The spin of five strongly repelling electrons on an eight-dot piece of the triangular lattice

The dots, with one orbital each, lie on a triangular grid:

 1           2
   3   4   5   6
     7   8

The 11 nearest-neighbour bonds are 3–4–5–6, 7–8, 1–3, 2–5, 2–6, 3–7, 4–7, 4–8 and 5–8. The Hamiltonian is H = −t Σ hᵢⱼ + U Σ nᵢ↑nᵢ↓, where hᵢⱼ = Σσ (c†ᵢσ cⱼσ + h.c.) hops along a bond. Here t = −1, so energies are in units of |t|.

This finite Hubbard model holds five electrons, and E(S) is its lowest energy with total spin S. Which spin does the ground state have at large U, and from which U on can that be proved?

Each U that suffices for the proof is rounded up, as are bounds marked ≤, and any U up to which a trial state wins is rounded down. Ratios and percentages come from the printed numbers.

The one-electron levels are −1.847759, −1.761557, −1, −0.765367, −0.363328, 0.765367, 1.847759 and 3.124885. The fully polarized state fills the lowest five, for an energy of −5.7380 at any U. Let T be the hopping, P project on states with no doubly occupied dot, and Q = 1 − P. At U = ∞ only PTP is left.

S | multiplets in P | in Q | lowest of T | lowest of PTP
1/2 | 280 | 728 | −8.2186 | −5.6121
3/2 | 224 | 280 | −7.2224 | −5.6855
5/2 | 56 | 0 | −5.7380 | −5.7380

The sextet wins at U = ∞, and since that state feels no repulsion, its energy E* ≈ −5.7380 is an upper bound at every U. For another spin, let γ be the height of PTP above E*, and κ the depth of T below E*, so that Q(H − E*)Q ≥ U − κ. With B = QTP, the Schur complement shows that this spin lies above E* once U > κ + ‖B(PTP − E*)⁻¹B†‖, and more crudely once U > κ + ‖B‖²/γ. For S = 3/2 the crude value is about 1.4844 + 14.50/0.0525. Keeping all of QHQ gives the exact U at which the spin passes E*. Each value is rounded up and verified (0.8 s in all), and covers every larger U.

S | κ | γ | ‖B‖² | U that suffices: crude | with the resolvent | with all of QHQ
1/2 | 2.4806 | 0.1259 | 22.33 | 180 | 27.2 | 22.6
3/2 | 1.4844 | 0.0525 | 14.50 | 278 | 31.7 | 27.9

So the ground state is a sextet for every U ≥ 27.9. The crude test asks for 10 times that, and the resolvent for 1.14 times. Trial states show where full polarization fails. Moving the top electron to the lowest orbital with its spin reversed gains 1.4844, and costs U times the double occupancy Σ⟨nᵢ↑⟩⟨nᵢ↓⟩ = 0.235×0.008 + 2×0.574×0.047 + 0.470×0.027 + 0.685×0.065 + 0.507×0.380 + 0.449×0.223 + 0.507×0.203 ≈ 0.509. A Gutzwiller factor g on the doubly occupied amplitudes trades one for the other.

g | ⟨T⟩ − E* ≤ | double occupancy ≤ | beats E* for U <
1 | −1.4844 | 0.50864 | 2.91
0.7 | −1.3276 | 0.33653 | 3.94
0.5 | −0.9630 | 0.20559 | 4.68
0.3 | −0.3075 | 0.08523 | 3.60
0.2 | 0.1291 | 0.03976 | never

The best state with one reversed spin beats E* up to U = 27.8. The threshold for full polarization therefore lies between 27.8 and 27.9. The table's best Gutzwiller state gets to 17% of the latter. Uncertified values of E(S) − E*, for the spins that depend on U, are:

U | S = 1/2 | S = 3/2
1 | −1.852 | −1.063
2 | −1.390 | −0.781
5 | −0.643 | −0.364
10 | −0.234 | −0.141
20 | −0.021 | −0.026
50 | 0.074 | 0.025
100 | 0.100 | 0.039

Other electron numbers N < 8 go the same way. Near ties at U = ∞ are left undecided.

N | E* | other S | κ | γ | ‖B‖² | U with the resolvent | with all of QHQ
2 | −3.6093 (S = 1) | 0 | 0.0862 | 0.3540 | 13.16 | 4.13 | 0.43
3 | −4.6093 (S = 3/2) | 1/2 | 0.8478 | 0.1520 | 14.32 | 13 | 9.28
4 | −5.3911 (S = 1) | 0 | 1.8275 | 0.1024 | 21.43 | 24.7 | 20.1
4 | the same | 2 | −0.0164 | 0.0164 | 0.00 | 0 | 0
6 | −4.973 (S = 2 or 3, within 0.01) | – | – | – | – | – | –
7 | −3.125 (S = 1/2, 3/2, 5/2 or 7/2, within 0.01) | – | – | – | – | – | –